The order of the low levels of BH₃⁶⁺ (line, R = 2 bohr)

Two electrons move in the continuum around fixed nuclei: H(1), B, H(2) and H(3) lie on a line in that order, with spacing R, where R = 2. In atomic units Ĥ = h₁ + h₂ + 1/r₁₂, with h = −∇²/2 − 1/r_H(1) − 5/r_B − 1/r_H(2) − 1/r_H(3). Energies omit the nuclear repulsion, 1/2 + 2·5/2 + 1/4 + 5/4 + 1/6 ≈ 7.167. The point group is C∞v, of whose rotations about the z axis only multiples of 45° are used to sort the states. Levels are numbered 1¹Σ⁺, 2¹Σ⁺, … in each sector. How much of their order can be proved?

Bounds are rounded outwards (lower ones down, upper ones up). Gaps come from the printed numbers.

The states of h below −1.43 are counted by the eigenvalues above 1 of its Birman–Schwinger kernel. Expanding that in 2024 Sturmians, with a bound on the rest, shows that eigenvalue number 32 is at most 0.985, so there are only 31: 11×σ + 6×π + 3×δ + φ. Gaussian orbitals |i⟩ approximate those, and 7×σ + 3×π + δ more allow for correlation. Bounds on their residuals prove h ≥ Σ eᵢ|i⟩⟨i| − 1.43(1 − P), where P projects on all 46. These are the main ones used below, with their radius about the centre of charge, their mean inverse distance from each kind of centre (which shows where they sit) and their e:

orbital | √⟨r²⟩ | ⟨1/r_H(1)⟩ | ⟨1/r_B⟩ | ⟨1/r_H(2)⟩ | ⟨1/r_H(3)⟩ | e
1σ | 0.608 | 0.50 | 5.01 | 0.50 | 0.25 | −13.767
2σ | 1.09 | 0.45 | 1.18 | 0.73 | 0.29 | −4.541
3σ | 1.54 | 0.66 | 1.23 | 0.42 | 0.23 | −4.394
1π | 1.17 | 0.47 | 1.27 | 0.48 | 0.25 | −4.318
4σ | 1.9 | 0.33 | 0.65 | 1.21 | 0.48 | −3.170
5σ | 2.5 | 1.18 | 0.67 | 0.35 | 0.22 | −2.870
2π | 2.0 | 0.41 | 0.60 | 0.56 | 0.30 | −2.599

Without repulsion a configuration has its bare energy, the sum of its e. A state with an electron outside P is only known to lie above −13.767 − 1.43 = −15.197, a ceiling on every bound from these orbitals. Bazley's projection restores part of the repulsion: by Cauchy–Schwarz, 1/r₁₂ is at least the operator that is (Q r₁₂ Q)⁻¹ on a set Q of configurations and 0 elsewhere, so that replacement lowers every level. Here Q holds all 2116 products, and the true Ĥ in the same space gives upper bounds (51 s). Each gap is relative to the level's distance below the one-electron ion at −13.750.

level | leading configuration (uncertified) | its bare energy | lower | upper | gap
1¹Σ⁺ | (1σ)² 98% | −13.767 − 13.767 = −27.534 | −24.757 | −24.522 | 2.2%
1³Σ⁺ | 1σ 2σ 76% | −13.767 − 4.541 = −18.308 | −17.370 | −17.345 | 0.70%
2¹Σ⁺ | 1σ 2σ 85% | −13.767 − 4.541 = −18.308 | −17.289 | −17.249 | 1.1%
2³Σ⁺ | 1σ 3σ 78% | −13.767 − 4.394 = −18.161 | −17.246 | −17.221 | 0.72%
3¹Σ⁺ | 1σ 3σ 87% | −13.767 − 4.394 = −18.161 | −17.144 | −17.099 | 1.3%
1³Π | 1σ 1π 96% | −13.767 − 4.318 = −18.085 | −17.019 | −16.991 | 0.86%
1¹Π | 1σ 1π 94% | −13.767 − 4.318 = −18.085 | −16.930 | −16.885 | 1.4%
3³Σ⁺ | 1σ 4σ 92% | −13.767 − 3.170 = −16.937 | −16.369 | −16.340 | 1.1%
4¹Σ⁺ | 1σ 4σ 86% | −13.767 − 3.170 = −16.937 | −16.330 | −16.291 | 1.5%
4³Σ⁺ | 1σ 5σ 91% | −13.767 − 2.870 = −16.637 | −16.035 | −16.005 | 1.3%
5¹Σ⁺ | 1σ 5σ 84% | −13.767 − 2.870 = −16.637 | −16.003 | −15.965 | 1.7%
2³Π | 1σ 2π 95% | −13.767 − 2.599 = −16.366 | −15.816 | −15.787 | 1.4%
2¹Π | 1σ 2π 94% | −13.767 − 2.599 = −16.366 | −15.812 | −15.782 | 1.5%

The same calculation puts every other level at −15.714 or above, so exactly 5·1 + 2·2 + 4·3 + 2·6 = 33 states lie lower, counting each level's spin and spatial degeneracy. The proved order is 1¹Σ⁺ < 1³Σ⁺ < 2¹Σ⁺ < 2³Σ⁺ < 3¹Σ⁺ < 1³Π < 1¹Π < 3³Σ⁺ < 4¹Σ⁺ < 4³Σ⁺ < 5¹Σ⁺ < {2³Π, 2¹Π}, with overlapping enclosures in braces.

Separate Temple–Lehmann bounds with correlated Gaussians narrow 1¹Σ⁺ to [−24.5311465, −24.5311352], 1³Σ⁺ to [−17.35008, −17.34607], 2¹Σ⁺ to [−17.25175, −17.25076], 3¹Σ⁺ to [−17.10183, −17.10087] and 1³Π to [−16.992498, −16.992047].

Where one configuration makes up at least half of both a triplet and a singlet of the same symmetry, the best of these enclosures test Hund's rule. The means are those of the pure configuration in each spin:

configuration | levels | ⟨r₁₂⟩ | ⟨1/r₁₂⟩ | singlet − triplet | lower level
1σ 2σ | 1³Σ⁺, 2¹Σ⁺ | 1.16, 1.12 | 1.05, 1.21 | [0.09432, 0.09932] | triplet
1σ 3σ | 2³Σ⁺, 3¹Σ⁺ | 1.25, 1.23 | 0.951, 1.16 | [0.11917, 0.14513] | triplet
1σ 1π | 1³Π, 1¹Π | 1.06, 1.00 | 1.15, 1.32 | [0.062047, 0.107498] | triplet
1σ 4σ | 3³Σ⁺, 4¹Σ⁺ | 2.11, 2.10 | 0.590, 0.637 | [0.010, 0.078] | triplet
1σ 5σ | 4³Σ⁺, 5¹Σ⁺ | 2.03, 2.02 | 0.626, 0.678 | [0.002, 0.070] | triplet
1σ 2π | 2³Π, 2¹Π | 1.96, 1.95 | 0.598, 0.604 | [−0.025, 0.034] | undecided